Free energy of a spin-1/2 Heisenberg cluster of seven sites

Quantum spins a, b, c, d, e, f, g of size 1/2 have H = ΣJ S·S′ = −2 (a·b + a·d) + a·e + a·f + b·c + b·f + b·g + c·d + d·e + d·f. With ħ and Boltzmann's constant 1, bound F = −T ln Z at T = 1.

Bounds are rounded outwards (lower ones down, upper ones up), and the gaps between them come from the printed numbers.

There are 2⁷ = 128 states. With X = S(S + 1) = 3/4, the means mₙ of Hⁿ over them are m₁ = 0, m₂ = ΣJ²XX′/3 = (2×4×(3/4)² + 8×(3/4)²)/3 = 3 and, with three triangles, abf, ade and adf, m₃ = (2/3)ΣΠ(JX) − ΣJ³XX′/6 = (2/3)(−3×27/32) − (−9/2)/6 = −15/16. Exact integer traces give the next ones as 45/2, −45/2, 58605/256, −55587/128.

Adding angular momenta, −2 a·(b + d) ≥ −1, a·(e + f) ≥ −1, b·(c + f + g) ≥ −5/4 and d·(c + e + f) ≥ −5/4, so H ≥ −9/2. Likewise −2 a·(b + d) ≤ 2, a·(e + f) ≤ 1/2, b·(c + f + g) ≤ 3/4 and d·(c + e + f) ≤ 3/4, so H ≤ 4.

Z/128 is the mean over the spectrum of φ(x) = exp(−x), whose derivatives alternate in sign. A Gauss, Radau or Lobatto rule replaces the spectrum by a few weighted nodes with the same first K moments. It fixes none, one or both of those two ends as nodes, and the others are the roots of an orthogonal polynomial. By Hermite's remainder it overestimates Z if it has a node at −9/2, and otherwise underestimates it.
K = 2: Radau gives (4/31) φ(−9/2) + (27/31) φ(2/3) ≈ 11.62 + 0.45, so F ≥ −7.343.
   Radau gives (16/19) φ(−3/4) + (3/19) φ(4) ≈ 1.7827 + 0.0029, so F ≤ −5.431.
K = 3: Lobatto gives (152/2023) φ(−9/2) + 0.8325 φ(−3/80) + (507/5491) φ(4) ≈ 6.764 + 0.864 + 0.002, so F ≥ −6.885.
   Gauss, from the roots of 16x² + 5x − 48, gives 0.45508 φ((−5 − √3097)/32) + 0.5449 φ((−5 + √3097)/32) ≈ 3.028 + 0.112, so F ≤ −5.996.
K = 4: Radau, from the roots of 1352x² − 1268x − 2929, gives 0.03737 φ(−9/2) + 0.57299 φ(−1.0758) + 0.3896 φ(2.014) ≈ 3.364 + 1.680 + 0.052, so F ≥ −6.481.
   Radau, from the roots of 3648x² + 5648x − 7563, gives 0.30746 φ(−2.4089) + 0.6465 φ(0.8606) + 0.04606 φ(4) ≈ 3.419 + 0.273 + 0.001, so F ≤ −6.158.
K = 5: Lobatto, from the roots of 54524x² + 7554x − 115921, gives 0.02701 φ(−9/2) + 0.44664 φ(−1.5290) + 0.4985 φ(1.390) + 0.02781 φ(4) ≈ 2.431 + 2.061 + 0.124 + 0.001, so F ≥ −6.382.
   Gauss, from the roots of x³ + 0.95830x² − 7.2005x − 1.9374, gives 0.15329 φ(−3.0873) + 0.5847 φ(−0.2624) + 0.2620 φ(2.391) ≈ 3.360 + 0.760 + 0.024, so F ≤ −6.273.
K = 6: Radau, from the roots of x³ − 0.4133x² − 5.914x + 1.034, gives 0.015914 φ(−9/2) + 0.23926 φ(−2.3235) + 0.5363 φ(0.1736) + 0.2085 φ(2.563) ≈ 1.433 + 2.443 + 0.451 + 0.016, so F ≥ −6.321.
   Radau, from the roots of x³ + 2.0056x² − 5.5790x − 4.1087, gives 0.1155 φ(−3.315) + 0.52916 φ(−0.63693) + 0.3414 φ(1.946) + 0.01393 φ(4) ≈ 3.179 + 1.000 + 0.049 + 0.0003, so F ≤ −6.293.

Twenty traces took <0.01 s. Gaps are relative to −T ln 128 − F, which is 1.46 at the last row's midpoint, and K = 11 is skipped.
K | F ≥ | F ≤ | gap
6 | −6.321 | −6.293 | 1.9%
7 | −6.3134 | −6.3069 | 0.45%
8 | −6.3095 | −6.3082 | 0.089%
9 | −6.30914 | −6.30890 | 0.016%
10 | −6.309004 | −6.308964 | 0.0027%
12 | −6.30898620 | −6.30898532 | 6.0×10⁻⁵%
For the lower bound at K = 6, the bond-by-bond floor −7 gives −6.372, and the floor −4.24 from a certified diagonalization gives −6.317.

The susceptibility has χT = tr M²e^(−H/T)/Z, with M = ΣSᶻ. The same rules bound that trace, on the spectrum weighted by M², and it is divided by the opposite bound on Z. The mean of M² over all states is ΣX/3 = 7/4, that of M²H is (2/9)ΣJXX′ = 1/2, and higher powers of H give 4, 85/32, 807/32, 2259/128. With K = 12:
T | F ≥ | F ≤ | χT ≥ | χT ≤
4 | −19.790 | −19.789 | 1.588 | 1.589
2 | −10.468 | −10.467 | 1.372 | 1.373
1 | −6.309 | −6.308 | 0.943 | 0.944
1/2 | −4.820 | −4.819 | 0.496 | 0.498
1/4 | −4.44 | −4.41 | 0.25 | 0.33